Bosons with three-body repulsion on the triangular tube at fixed chemical potential: moment bootstrap

Each site of the infinite triangular tube (three legs, joined by a triangle of rungs at every step) holds any number of bosons, n = b†b. A site has 2 leg bonds and 2 rung bonds.
H = −Σ_leg (b_i†b_j + h.c.) − 2 Σ_rung (b_i†b_j + h.c.) + (5/2) Σ n_i(n_i − 1) + (5/12) Σ n_i(n_i − 1)(n_i − 2).
Bound e, the lowest energy per site over all particle numbers.

Bounds and proved ranges are rounded outwards (lower ends down, upper ends up). Gaps come from the rounded bounds.

For a first lower bound, dropping (b_i − b_j)†(b_i − b_j) ≥ 0 from every bond leaves (5/2)n(n − 1) + (5/12)n(n − 1)(n − 2) − 6n on each site. For n = 0, 1, 2, … this convex function starts 0, −6, −7, −1/2, 16, so e ≥ −7.

Trial states give the upper bounds −4.219 from a mean-field product with ⟨n⟩ = 1.29 and |⟨b⟩| = 1.08; −4.350 from a product of clusters of 3 sites; −4.391, −4.427, −4.432 and −4.435 from matrix-product states of bond dimension 2, 4, 8 and 12.

The bootstrap works with the moments of a large periodic lattice's ground state, which stays a ground state when averaged over the space group, complex conjugation and the global phase. Let 1 be a neighbour of site 0 across a leg bond and 2 be a neighbour across a rung bond, and average over the choices. Then
e = (5/2)⟨b†²b²⟩ + (5/12)⟨b†³b³⟩ − 2⟨b₀†b₁⟩ − 4⟨b₀†b₂⟩.
Minimizing this under constraints that the ground state obeys gives a lower bound. For any operators O, the matrix ⟨O†O′⟩ is positive (positivity), and ⟨[H, O]⟩ = 0 (stationarity). As no O can lower the energy, the matrix G(O, O′) = ½⟨O†[H, O′] + O′†[H, O]⟩ is positive too (stability). For example,
G(b, b) = −5⟨b†²b²⟩ − (5/4)⟨b†³b³⟩ + 2⟨b₀†b₁⟩ + 4⟨b₀†b₂⟩
G(b†, b†) = 10⟨n⟩ + (35/4)⟨b†²b²⟩ + (5/4)⟨b†³b³⟩ − 2⟨b₀†b₁⟩ − 4⟨b₀†b₂⟩
G(n, n) = 2⟨b₀†b₁⟩ + 4⟨b₀†b₂⟩
G(b², b²) = −5⟨b†²b²⟩ − (25/2)⟨b†³b³⟩ − (5/2)⟨b†⁴b⁴⟩ + 4⟨b₀†²b₀b₁⟩ + 8⟨b₀†²b₀b₂⟩
G(b†b², b†b²) = −5⟨b†²b²⟩ − 20⟨b†³b³⟩ − (45/4)⟨b†⁴b⁴⟩ − (5/4)⟨b†⁵b⁵⟩ + 4⟨b₀†²b₀b₁⟩ + 8⟨b₀†²b₀b₂⟩ + 2⟨b₀†³b₀²b₁⟩ + 4⟨b₀†³b₀²b₂⟩
G(b†², b†²) = 10 + 95⟨n⟩ + 110⟨b†²b²⟩ + (65/2)⟨b†³b³⟩ + (5/2)⟨b†⁴b⁴⟩ − 8⟨b₀†b₁⟩ − 16⟨b₀†b₂⟩ − 4⟨b₀†²b₀b₁⟩ − 8⟨b₀†²b₀b₂⟩
G(b, b†b²) = −5⟨b†²b²⟩ − (15/2)⟨b†³b³⟩ − (5/4)⟨b†⁴b⁴⟩ + 2⟨b₀†²b₀b₁⟩ + 4⟨b₀†²b₀b₂⟩

The first rung is positivity for the operators 1, b₀², b₀³, and b, b† and n on site 0 and its 4 neighbours. Later rungs add stationarity and stability, which grow with the moments in use, and these groups of operators with their adjoints (not counting any that the first rung has):
hops (8 operators): b_i†b_j, n_j on bonds at site 0
far (48 operators): b within five steps
two-step (24 operators): b_i†b_k for two-step paths that contain site 0, other than the hops
cubics (42 operators): b_i, n_i b_i, n_i b_j, b_i†b_j² on the hops' bonds
pairs (17 operators): b_i², b_i b_j there
quartics (25 operators): b_i†²b_i², b_i†²b_i b_j, n_i n_j there
integers: ⟨O†(n₀ − m)(n₀ − m − 1)O′⟩ is positive, for m = 0…3 and O of degree 2 or less
Each dual certificate is checked in interval arithmetic. Its residual is controlled by a priori bounds ⟨b†ᵏbᵏ⟩ ≤ 2.2, 2.7, 4.3, 7.7, … for k = 1, 2, …, which follow from G(bᵏ, bᵏ) ≥ 0.

Each row keeps the earlier constraints. Where there was a choice, the first column shows the gap that each candidate would leave, and the best was taken. Gaps to −4.435 are relative to the size of the best trial state's hopping energy, which is 7.26.
gap if added | added | moments | largest matrix | e ≥ | gap | seconds (other candidates excluded)
– | first rung | 11 | 6 | −7.226 | 38% | 0.03
– | stationarity and stability | 21 | 6 | −7.226 | 38% | 0.02
hops 10%, far 38%, two-step 13%, cubics 6.0%, pairs 38%, quartics 36%, integers 35% | cubics | 86 | 26 | −4.868 | 6.0% | 0.06
hops 3.4%, far 5.3%, two-step 2.6%, pairs 5.9%, quartics 4.2%, integers 6.0% | two-step | 126 | 30 | −4.625 | 2.6% | 0.09
hops 2.1%, far 2.0%, pairs 2.4%, quartics 2.4%, integers 2.6% | far | 223 | 50 | −4.583 | 2.0% | 0.2
hops 1.4%, pairs 1.8%, quartics 1.8%, integers 2.0% | hops | 256 | 50 | −4.536 | 1.4% | 0.3
pairs 1.4%, quartics 1.3%, integers 1.4% | quartics | 535 | 63 | −4.528 | 1.3% | 1
pairs 1.3%, integers 1.3% | pairs | 542 | 63 | −4.527 | 1.3% | 1
– | integers | 560 | 63 | −4.526 | 1.3% | 1
The last rung has 29 stationarity equations. Its gap is 2.3% without two-step, 2.0% without cubics, 1.8% without far, 1.7% without hops, 1.4% without quartics, 1.4% without stability and still 1.3% without any one of pairs, integers or stationarity.

Some optimal moments of the first and last rungs follow. They are uncertified, and quantities at an optimum use their unrounded values. Extremizing a moment on the last rung, with the energy held below the best trial state's, proves a range for it. A dash marks a first-rung moment that isn't in e.
moment | first rung | last rung | proved range
⟨n⟩ | 1.70 | 1.33 | 1.17 to 1.44
⟨b†²b²⟩ | 1.19 | 1.05 | 0.77 to 1.25
⟨b₀†b₁⟩ | 1.70 | 1.19 | 1.02 to 1.29
⟨b₀†b₂⟩ | 1.70 | 1.24 | 1.09 to 1.33
⟨n₀n₁⟩ | – | 1.70 | 1.30 to 2.01
⟨b†³b³⟩ | 0.00 | 0.43 | 0.23 to 0.68
The density is strictly between 1 and 2, which excludes a Mott insulator of integer filling. In all, −4.526 ≤ e ≤ −4.435. Fitted to the last rung's moments, the operator A ≈ b₀ + 0.25n₀b₀ − 0.13 Σ_leg b_j − 0.47 Σ_rung b_j + 0.053n₀ Σ_leg b_j + 0.038n₀ Σ_rung b_j + 0.043 Σ_leg n_j b_j − 0.18 Σ_rung n_j b_j has ⟨A†A⟩ = 0.0010 before rounding, against 1.3 for its first term alone, so its square is a nearly tight constraint.

With stationarity, stability, cubics, two-step and far added, at other chemical potentials:
coefficient of Σ n | e ≥ | trial state's e | ⟨n⟩
5/2 | −1.78 | −1.67 | 0.69 to 1.05
5/4 | −3.05 | −2.91 | 0.91 to 1.29
−5/4 | −6.39 | −6.21 | 1.31 to 1.71
−5/2 | −8.43 | −8.23 | 1.49 to 1.90